Building the Kantorovich potential of five electrons on 10 sites of a face-centred cubic lattice

A finite lattice model has five electrons, at most one per site. With coordinates in units of 1/√2, the sites are A (3,1,0), B (2,2,0), C (4,2,0), D (1,3,0), E (1,0,1), F (0,1,1), G (2,1,1), H (1,2,1), J (3,2,1), K (0,2,2). The Coulomb pair energy 60/r is rounded to w = 60, 42, 35, 30, 27, 23, 20, 19 at squared distances r² = 1, 2, 3, 4, 5, 7, 9, 10. The mean occupations are ρ = A 0.2, B 0.6, C 0.4, D 0.8, E 0.6, F 0.2, G 0.6, H 0.8, J 0.2, K 0.6. A plan is a mixture of configurations (lists of occupied sites) with these means, and V is the least mean repulsion of any plan. No quantum state with these occupations has less.

The pair energies are
   B  C  D  E  F  G  H  J  K
A 60 60 30 35 27 60 35 60 23
B    42 60 35 35 60 60 60 30
C       27 23 20 35 27 60 19
D          27 35 35 60 35 35
E             60 60 42 30 35
F                42 60 27 60
G                   60 60 35
H                      42 60
J                         27

Given any potential u on the sites, call a configuration's repulsion minus its sum of u its net energy. If c is the lowest of the 252 net energies, averaging gives V ≥ c + Σ u_i ρ_i. Start from the Hartree potential Σ_{j≠i} w_ij ρ_j, rounded: u = A 200, B 219, C 143, D 173, E 167, F 213, G 215, H 219, J 209, K 166. The lowest is ADFHJ, with c = 411 − 200 − 173 − 213 − 219 − 209 = −603, so V ≥ −603 + 955.4 = 352.4.

If every lowest configuration has at most k electrons in a set S, but ρ(S) > k, raising u on S by δ gains δ(ρ(S) − k), until a fuller configuration ties. Each step scans many sets for an S with a large gain. It lists the configurations that are lowest, then one that ties with them soonest and its present net energy. A site written twice counts double, and is raised by 2δ.
1. S = BDEGHK has ρ = 4 but gets 2 from ADFHJ. BFGJK has 3 there, at 436 − 219 − 213 − 215 − 209 − 166 = −586, so δ = 17. Now u = (200, 236, 143, 190, 184, 213, 232, 236, 209, 183), c = −637, V ≥ 386.4.
2. S = CDEGH has ρ = 3.2 but gets at most 2 from ADFHJ, BFGJK. ADFGH has 3 there, at 444 − 200 − 190 − 213 − 232 − 236 = −627, so δ = 10. Now u = (200, 236, 153, 200, 194, 213, 242, 246, 209, 183), c = −657, V ≥ 398.4.
3. S = ABCDEGHK has ρ = 4.6 but gets at most 4 from ADFGH, ADFHJ. ABEHK has 5 there, at 415 − 200 − 236 − 194 − 246 − 183 = −644, so δ = 13. Now u = (213, 249, 166, 213, 207, 213, 255, 259, 209, 196), c = −709, V ≥ 406.2.
4. S = BCDHJ has ρ = 2.8 but gets at most 2 from ABEHK, ADEGK, ADFGH. ADEHJ has 3 there, at 396 − 213 − 213 − 207 − 259 − 209 = −705, so δ = 4. Now u = (213, 253, 170, 217, 207, 213, 255, 263, 213, 196), c = −717, V ≥ 409.4.
5. S = BDH has ρ = 2.2 but gets 2 from ABEHK, ADEHJ, ADFGH, BCDFG, CDFGH. ABDEH has 3 there, at 444 − 213 − 253 − 217 − 207 − 263 = −709, so δ = 8. Now u = (213, 261, 170, 225, 207, 213, 255, 271, 213, 196), c = −733, V ≥ 411.
6. S = GHJK has ρ = 2.2 but gets at most 2 from ABDEH, ABEHK, ADEHJ, ADFGH, BCDFG, CDFGH. ADGHK has 3 there, at 433 − 213 − 225 − 255 − 271 − 196 = −727, so δ = 6. Now u = (213, 261, 170, 225, 207, 213, 261, 277, 219, 202), c = −745, V ≥ 412.2.
7. S = BDH has ρ = 2.2 but gets 2 from ABEHK, ADEHJ, ADFGH, ADGHK, BEHJK, CDFGH. ABDEH has 3 there, at 444 − 213 − 261 − 225 − 207 − 277 = −739, so δ = 6. Now u = (213, 267, 170, 231, 207, 213, 261, 283, 219, 202), c = −757, V ≥ 413.4.
8. S = BCDK has ρ = 2.4 but gets at most 2 from ABDEH, ABEHK, ADEHJ, ADFGH, ADGHK, BEHJK, CDFGH. BCEHK has 3 there, at 373 − 267 − 170 − 207 − 283 − 202 = −756, so δ = 1. Now u = (213, 268, 171, 232, 207, 213, 261, 283, 219, 203), c = −759, V ≥ 413.8.
9. S = BCDDHJK has ρ = 4.2 but gets at most 4 from ABDEH, ABEHK, ADGHK, BCEHK, BDEGK, BEHJK, CDFGH. BCDEH has 5 there, at 403 − 268 − 171 − 232 − 207 − 283 = −758, so δ = 1. Now u = (213, 269, 172, 234, 207, 213, 261, 284, 220, 204), c = −763, V ≥ 414.

The lowest configurations can now be mixed into ρ, and such a plan attains the bound:
probability | configuration | repulsion | sum of u
0.2 | ADGHK | 30 + 60 + 35 + 23 + 35 + 60 + 35 + 60 + 35 + 60 = 433 | 1196
0.2 | BCDEH | 42 + 60 + 35 + 60 + 27 + 23 + 27 + 27 + 60 + 42 = 403 | 1166
0.2 | BDEGK | 60 + 35 + 60 + 30 + 27 + 35 + 35 + 60 + 35 + 35 = 412 | 1175
0.2 | BEHJK | 35 + 60 + 60 + 30 + 42 + 30 + 35 + 42 + 60 + 27 = 421 | 1184
0.2 | CDFGH | 27 + 20 + 35 + 27 + 35 + 35 + 60 + 42 + 60 + 60 = 401 | 1164
Hence V = 0.2·433 + 0.2·403 + 0.2·412 + 0.2·421 + 0.2·401 = 414, which is 63.88 below the mean field, Σ_{i<j} w_ij ρ_i ρ_j = 477.88. Relative to that 63.88, the gap was 96% initially, 24% after step 2, 4.7% after step 5, 0.94% after step 7 and 0.31% after step 8.